Be³⁺ in a spherical cavity with a harmonic potential: hypervirial bounds

In atomic units, H = −½∇² − 4/r + 0.03125r² acts in the 3D continuum region r < 4, with ψ = 0 at r = 4. Use moments of the density to locate E, the lowest level with ℓ = 2, and its force on the wall at r = R = 4, meaning −∂E/∂R at fixed potential. Levels are counted within that sector.

Bounds, including intermediate ones, are rounded outwards (lower ones down, upper ones up), and the e at which the search starts is rounded down. Gaps come from the printed numbers.

With r = 4x and e = 32E, u = r × (radial function) obeys −u″ + Qu = eu, where Q = 6/x² − 32/x + 16x². Let ∫u² dx = 1 and w = u′(1)². For g(0) = 0, the commutator with g∂ + ∂g gives ⟨Dg⟩ = g(1)w, where Dg = ½g‴ + 2(e − Q)g′ − Q′g. So
  g = x: w = 2e + 32⟨1/x⟩ − 64⟨x²⟩
  g = x²: w = 4e⟨x⟩ − 12⟨1/x⟩ + 96 − 96⟨x³⟩
  g = x³: w = 6e⟨x²⟩ − 21 + 160⟨x⟩ − 128⟨x⁴⟩
  g = x⁴: w = 8e⟨x³⟩ − 24⟨x⟩ + 224⟨x²⟩ − 160⟨x⁵⟩
  g = x⁵: w = 10e⟨x⁴⟩ − 18⟨x²⟩ + 288⟨x³⟩ − 192⟨x⁶⟩
  g = x⁶: w = 12e⟨x⁵⟩ + 352⟨x⁴⟩ − 224⟨x⁷⟩
  g = x⁷: w = 14e⟨x⁶⟩ + 33⟨x⁴⟩ + 416⟨x⁵⟩ − 256⟨x⁸⟩
  g = x⁸: w = 16e⟨x⁷⟩ + 84⟨x⁵⟩ + 480⟨x⁶⟩ − 288⟨x⁹⟩
If Dg > 0 inside and g(1) ≤ 0, the two sides have opposite signs, so no level has that e. Dg is linear in e, so checking two energies excludes all between. The windows below are placed knowing the levels, from local-energy bounds.

The term 0.03125r² is at least 0. Removing the wall at r = 4 lowers every level, to the Coulomb level n = 2 + 1 = 3, so E ≥ −4²/(2·3²) ≥ −0.8889. The search therefore starts at e = −29.

g = 6x − 78x² + 761x³ − 3097x⁴ + 6120x⁵ − 6366x⁶ + 3366x⁷ − 712x⁸ has g(1) = 0 and
  x·Dg = e(12x − 312x² + 4566x³ − 24776x⁴ + 61200x⁵ − 76392x⁶ + 47124x⁷ − 11392x⁸) + 1128 − 23469x + 196088x² − 804272x³ + 1770048x⁴ − 2227162x⁵ + 1835968x⁶ − 1516800x⁷ + 1425984x⁸ − 861696x⁹ + 205056x¹⁰.
At e = −29 that is 1128 − 23817x + 205136x² − 936686x³ + 2488552x⁴ − 4001962x⁵ + 4051336x⁶ − 2883396x⁷ + 1756352x⁸ − 861696x⁹ + 205056x¹⁰, which stays above 2.6 on 0 < x < 1, coming closest near x = 0.18.
At e = −24 that is 1128 − 23757x + 203576x² − 913856x³ + 2364672x⁴ − 3695962x⁵ + 3669376x⁶ − 2647776x⁷ + 1699392x⁸ − 861696x⁹ + 205056x¹⁰, which stays above 0.45 on 0 < x < 1, coming closest near x = 0.41.
This excludes −29 ≤ e ≤ −24.

g = 3x + 7x² − 320x³ + 1360x⁴ − 1905x⁵ + 2432x⁷ − 2199x⁸ + 622x⁹ has g(1) = 0 and
  x·Dg = e(6x + 28x² − 1920x³ + 10880x⁴ − 19050x⁵ + 34048x⁷ − 35184x⁸ + 11196x⁹) + 12 + 7392x − 83840x² + 338738x³ − 549312x⁴ + 121216x⁵ + 609396x⁶ − 592728x⁷ + 338368x⁸ − 622592x⁹ + 633312x¹⁰ − 199040x¹¹.
At e = −8 that is 12 + 7344x − 84064x² + 354098x³ − 636352x⁴ + 273616x⁵ + 609396x⁶ − 865112x⁷ + 619840x⁸ − 712160x⁹ + 633312x¹⁰ − 199040x¹¹, which stays above 0.49 on 0 < x < 1, coming closest near x = 0.62.
At e = −5 that is 12 + 7362x − 83980x² + 348338x³ − 603712x⁴ + 216466x⁵ + 609396x⁶ − 762968x⁷ + 514288x⁸ − 678572x⁹ + 633312x¹⁰ − 199040x¹¹, which stays above 2.5 on 0 < x < 1, coming closest near x = 0.28.
This excludes −8 ≤ e ≤ −5.

Local-energy bounds show that the lowest level is the only one between e = −24 and −8, with the next Δ ≈ 40.3 higher. For each degree of g, linear programs extend chains of excluded windows inwards from those two values until the steps become small, each aimed part of the way to the known level and checked exactly. On what is left, any g with g(1) = 1 puts w between the extremes of Dg.
degree | new windows | e ≥ | e ≤ | gap/Δ | w ≥ | w ≤ | seconds
4 | 0 | −24 | −8 | 0.40 | 0 | 33 | 0.06
6 | 0 | −24 | −8 | 0.40 | 1 | 32 | 0.08
8 | 8 | −23.3 | −15.3 | 0.20 | 8.8 | 18.8 | 0.2
10 | 12 | −21.4 | −18.9 | 0.062 | 11.1 | 13.9 | 0.4
12 | 12 | −20.65 | −20.48 | 0.0042 | 11.92 | 12.10 | 0.5
14 | 10 | −20.576 | −20.527 | 0.0012 | 11.998 | 12.052 | 0.6
16 | 11 | −20.5483 | −20.5466 | 4.2e-5 | 12.0284 | 12.0302 | 0.7
The best of these give −0.642135 ≤ E ≤ −0.642081, and the force w/(2R³) = w/128 lies between 0.093971 and 0.093986.

The eigenfunction has e ≈ −20.55, ⟨1/x⟩ ≈ 2.217, ⟨x⟩ ≈ 0.5046 and ⟨x²⟩ ≈ 0.2786 (uncertified), so the first relation reads w ≈ −41.10 + 70.94 − 17.83 ≈ 12.0.